The best order of 7 unequal ions on a ring

7 classical particles move on a circle of radius 1: 1 of kind A (charge q = 3), 3 of kind B (charge q = 4), 1 of kind C (charge q = 6) and 2 of kind D (charge q = 9). A pair at chord distance r adds qq′/r. Find the order in the ground state, and enclose its energy E₀.

Bounds, including the cost of other orders, are rounded outwards (lower ones down, upper ones up), and the closest rival's energy down and its slack up. Percentages come from the printed bounds.

Clusters first. Each pair is best off diametrically opposite, which gives AB 3 × 6, AC 1 × 9, AD 2 × 13.5, BB 3 × 8, BC 3 × 12, BD 6 × 18, CD 2 × 27, DD 1 × 40.5. So E₀ ≥ 316.5. The sum of a triple's three such pair energies has the minimum (certified as below) ABB 23.051 (×3), ABC 30.938 (×3), ABD 42.503 (×6), ACD 56.052 (×2), ADD 75.937 (×1), BBB 27.713 (×1), BBC 36.823 (×3), BBD 50.162 (×6), BCD 65.133 (×6), BDD 87.046 (×3), CDD 108.713 (×1). Each pair lies in 5 triples, and dividing the total by 5 gives E₀ ≥ 360.96. The 35 clusters of 4, divided by 10, give 396.05. The 21 clusters of 5, divided by 10, give 425.54.

In a fixed cyclic order a pair's angle θ stays between 0 and 2π, and with r = 2 sin(θ/2) its energy has a second derivative of at least (1/8)qq′. Under shifts δ with Σqδ = 0, the pairs' Taylor terms ½ × (1/8)qq′(δ − δ′)² add up to (39/16)Σqδ², as Σq = 39. So trial angles with net torques G (per radian) bound their whole order by E ≥ E_trial − Σ (4/39)G²/q. Take ACBDBBD at 0, 45, 93.8, 150.9, 207.8, 250.5, 307.3 degrees. For each later particle, a row gives the distance, the pair energy and the torque on that particle, each calculated from the angles.
A₁ | 0.765, 23.51813, 28.389 | 1.46, 8.21735, 3.845 | 1.936, 13.94731, 1.81 | 1.941, 6.181, −0.765 | 1.633, 7.34716, −2.596 | 0.888, 30.41545, −30.703
C₂ | 0.826, 29.04835, 32.018 | 1.596, 33.82992, 12.769 | 1.978, 12.13646, 0.918 | 1.951, 12.30337, −1.392 | 1.506, 35.85708, −15.668
B₃ | 0.956, 37.66277, 34.611 | 1.677, 9.53891, 3.097 | 1.959, 8.16827, 0.842 | 1.915, 18.79755, −2.829
D₄ | 0.953, 37.78404, 34.867 | 1.528, 23.5665, 9.958 | 1.958, 41.37435, 4.322
B₅ | 0.728, 21.97415, 28.108 | 1.526, 23.5839, 9.983
B₆ | 0.951, 37.845, 34.996
particle | G | slack
A₁ | 0.02 | 1.4×10⁻⁵
C₂ | −0.256 | 0.0011
B₃ | 0.142 | 0.00052
D₄ | 0.043 | 2.1×10⁻⁵
B₅ | 0.026 | 1.7×10⁻⁵
B₆ | −0.076 | 0.00015
D₇ | 0.101 | 0.00012
The rows' pair energies sum to 89.6264 + 123.17518 + 74.1675 + 102.72489 + 45.55805 + 37.845. The minimum for ACBDBBD is therefore in [473.0950, 473.0971].

trial for ACBDBBD | lower | upper | gap/E₀
equal spacing | 447 | 476 | 6.1%
equilibrium rounded to 5° | 469.3 | 473.6 | 0.91%
equilibrium rounded to 1° | 472.98 | 473.11 | 0.027%
equilibrium rounded to 0.1° | 473.0950 | 473.0971 | 0.00044%
Measured from the final upper bound, the cluster bounds leave 33%, 24%, 16% and 10%.

The closest rival, ABDBCBD, taken at 0, 38.9, 95.6, 152.7, 201.7, 250.6, 307.6, has the torques 0.027, −0.16, 0.068, 0.054, −0.158, 0.023, 0.146, so it can't go below its energy less its slack, 473.1388 − 0.0015 = 473.1373. Certifying all 30 orders (up to rotation and reflection) at their equilibria, in interval arithmetic, took 0.06 s. The table has the lowest 14 and the highest two.
rank | order | spacings, each to the nearest degree | E, at least
1 | ACBDBBD | 45, 49, 57, 57, 43, 57, 53 | 473.09682
2 | ABDBCBD | 39, 57, 57, 49, 49, 57, 52 | 473.1387
3 | ADBBCBD | 54, 57, 42, 48, 49, 57, 54 | 473.1634
4 | ACBBDBD | 45, 48, 42, 57, 58, 58, 53 | 473.231
5 | ABCBDBD | 38, 48, 49, 57, 58, 58, 52 | 473.285
6 | ABDBDBC | 38, 57, 58, 58, 57, 49, 44 | 473.382
7 | ABDBBCD | 39, 57, 57, 42, 49, 64, 52 | 473.401
8 | ABDCBBD | 39, 57, 65, 49, 42, 57, 52 | 473.406
9 | ABCDBBD | 38, 48, 65, 57, 43, 57, 52 | 473.417
10 | ACDBBBD | 45, 65, 57, 42, 42, 57, 53 | 473.419
11 | ABBDBCD | 38, 42, 57, 57, 49, 65, 52 | 473.485
12 | ABBDCBD | 38, 42, 57, 65, 49, 57, 52 | 473.490
13 | ABDBBDC | 38, 56, 57, 43, 57, 64, 44 | 473.493
14 | ADBBBCD | 54, 57, 42, 41, 48, 65, 54 | 473.503
29 | ABBCDDB | 37, 41, 48, 65, 75, 57, 38 | 474.66
30 | ABBDDCB | 37, 41, 57, 75, 65, 48, 37 | 474.68
The first equilibrium's energy is at most 473.09683. So 473.09682 ≤ E₀ ≤ 473.09683, and the ground state is ACBDBBD. Any inequivalent order costs at least 0.041 more, about 0.0087% of E₀.